Ranking seven arrangements of LiHe₂H⁶⁺ at R = 1.25 bohr

Two electrons move in the continuum around fixed charges Z = 3, 2, 2 and 1. In atomic units Ĥ is the sum of h = −∇²/2 − ΣZ/r for each electron and the Coulomb energies among the electrons and among the centres. With R = 1.25, the shapes are:
(a) He(1), He(2), Li and H lie on a line in that order, with spacing R (C∞v)
(b) He(1), Li, H and He(2) lie on a line in that order, with spacing R (C∞v)
(c) He(1), Li, He(2) and H lie on a line in that order, with spacing R (C∞v)
(d) Li, H, He(1) and He(2) lie on a line in that order, with spacing R (C∞v)
(e) Li, He(1), H and He(2) lie on a line in that order, with spacing R (C∞v)
(f) Li, He(1), He(2) and H lie on a line in that order, with spacing R (C∞v)
(g) He(1), He(2), Li and H lie on a line in that order, with spacings R, 2R/3 and R (C∞v)
How are their lowest singlets and triplets ordered?

Bounds are rounded outwards (lower ones down, upper ones up). Widths come from the printed bounds.

Each shape's own Coulomb energy, and certified bounds on its lowest one-electron levels, are:

shape | centres' energy | lower bounds on the levels of h
(a) | 3/1.25 + 4/1.25 + 6/1.25 + 2/2.5 + 6/2.5 + 2/3.75 ≈ 14.133 | 1σ −7.782, 2σ −6.097, 3σ −4.662
(b) | 2/1.25 + 3/1.25 + 6/1.25 + 2/2.5 + 6/2.5 + 4/3.75 ≈ 13.067 | 1σ −7.734, 2σ −5.160, 3σ −4.779
(c) | 2/1.25 + 2·6/1.25 + 3/2.5 + 4/2.5 + 2/3.75 ≈ 14.533 | 1σ −8.151, 2σ −5.789, 3σ −5.091
(d) | 2/1.25 + 3/1.25 + 4/1.25 + 2/2.5 + 6/2.5 + 6/3.75 = 12 | 1σ −6.681, 2σ −5.693, 3σ −4.546
(e) | 2·2/1.25 + 6/1.25 + 3/2.5 + 4/2.5 + 6/3.75 = 12.4 | 1σ −7.172, 2σ −5.590, 3σ −4.582
(f) | 2/1.25 + 4/1.25 + 6/1.25 + 2/2.5 + 6/2.5 + 3/3.75 = 13.6 | 1σ −7.338, 2σ −6.131, 3σ −4.992
(g) | 6/0.8333 + 3/1.25 + 4/1.25 + 2/2.0833 + 6/2.0833 + 2/3.3333 ≈ 17.240 | 1σ −8.899, 2σ −6.296, 3σ −4.848

The electrons' repulsion is positive, so filling those levels gives a lower bound, called bare. Bazley's bound restores part of the repulsion, by the Cauchy–Schwarz inequality 1/r₁₂ ≥ (Q r₁₂ Q)⁻¹ on a set Q of orbital pairs. Correlated Gaussians give the upper bound. If that lies below Bazley's bound ρ on the next level of the same symmetry (or a later one, if several are treated together), their residual, weighted by the inverse kinetic energy, gives a third lower bound (Temple and Lehmann). The lowest singlet has no node and so is totally symmetric, while for other spins the lower bounds are taken over every symmetry and Gaussians are tried in the likeliest. The leading configurations' weights are uncertified. Energies below include the centres' own, unrounded. Each enclosure's width is divided by the difference between the table's highest and lowest upper bounds, and braces group overlapping enclosures.

singlet | lowest found | bare | Bazley | best enclosure | width
(a) | ¹Σ⁺ (1σ)² 89% | −1.431 | 0.015 | [0.117749, 0.117962] | 0.012%
(b) | ¹Σ⁺ (1σ)² 96% | −2.402 | −0.854 | [−0.7111162, −0.7110456] | 0.0039%
(c) | ¹Σ⁺ (1σ)² 95% | −1.769 | −0.235 | [−0.101770, −0.101659] | 0.0061%
(d) | ¹Σ⁺ 1σ 2σ 85% | −1.362 | −0.030 | [−0.00888, −0.00705] | 0.10%
(e) | ¹Σ⁺ (1σ)² 89% | −1.944 | −0.560 | [−0.466002, −0.465881] | 0.0067%
(f) | ¹Σ⁺ (1σ)² 81% | −1.076 | 0.206 | [0.273708, 0.274031] | 0.018%
(g) | ¹Σ⁺ (1σ)² 97% | −0.558 | 0.979 | [1.0977385, 1.0978138] | 0.0042%

So (b) < (e) < (c) < (d) < (a) < (f) < (g), with (b) the lowest of these by at least 0.2450436. Of 21 comparisons with the upper bounds, the bare bounds settle 1, Bazley's 21 and the best 21. Without the centres' energy the order is (g) < (c) < (a) < (b) < (f) < (e) < (d).

triplet | lowest found | bare | Bazley | best enclosure | width
(a) | ³Σ⁺ 1σ 2σ 98% | 0.254 | 0.929 | [0.942699, 0.942934] | 0.0082%
(b) | ³Σ⁺ 1σ 2σ 82% | 0.172 | 0.880 | [0.89923, 0.90265] | 0.12%
(c) | ³Σ⁺ 1σ 2σ 99% | 0.593 | 1.344 | [1.362762, 1.363374] | 0.021%
(d) | ³Σ⁺ 1σ 2σ 99% | −0.374 | 0.020 | [0.026497, 0.026664] | 0.0058%
(e) | ³Σ⁺ 1σ 2σ 97% | −0.362 | 0.337 | [0.350625, 0.351093] | 0.016%
(f) | ³Σ⁺ 1σ 2σ 97% | 0.131 | 0.747 | [0.756174, 0.756441] | 0.0093%
(g) | ³Σ⁺ 1σ 2σ 97% | 2.045 | 2.875 | [2.892344, 2.892714] | 0.013%

So (d) < (e) < (f) < (b) < (a) < (c) < (g), with (d) the lowest of these by at least 0.323961. Of 21 comparisons with the upper bounds, the bare bounds settle 11, Bazley's 21 and the best 21. Without the centres' energy the order is (g) < (a) < (c) < (f) < (b) < (e) < (d).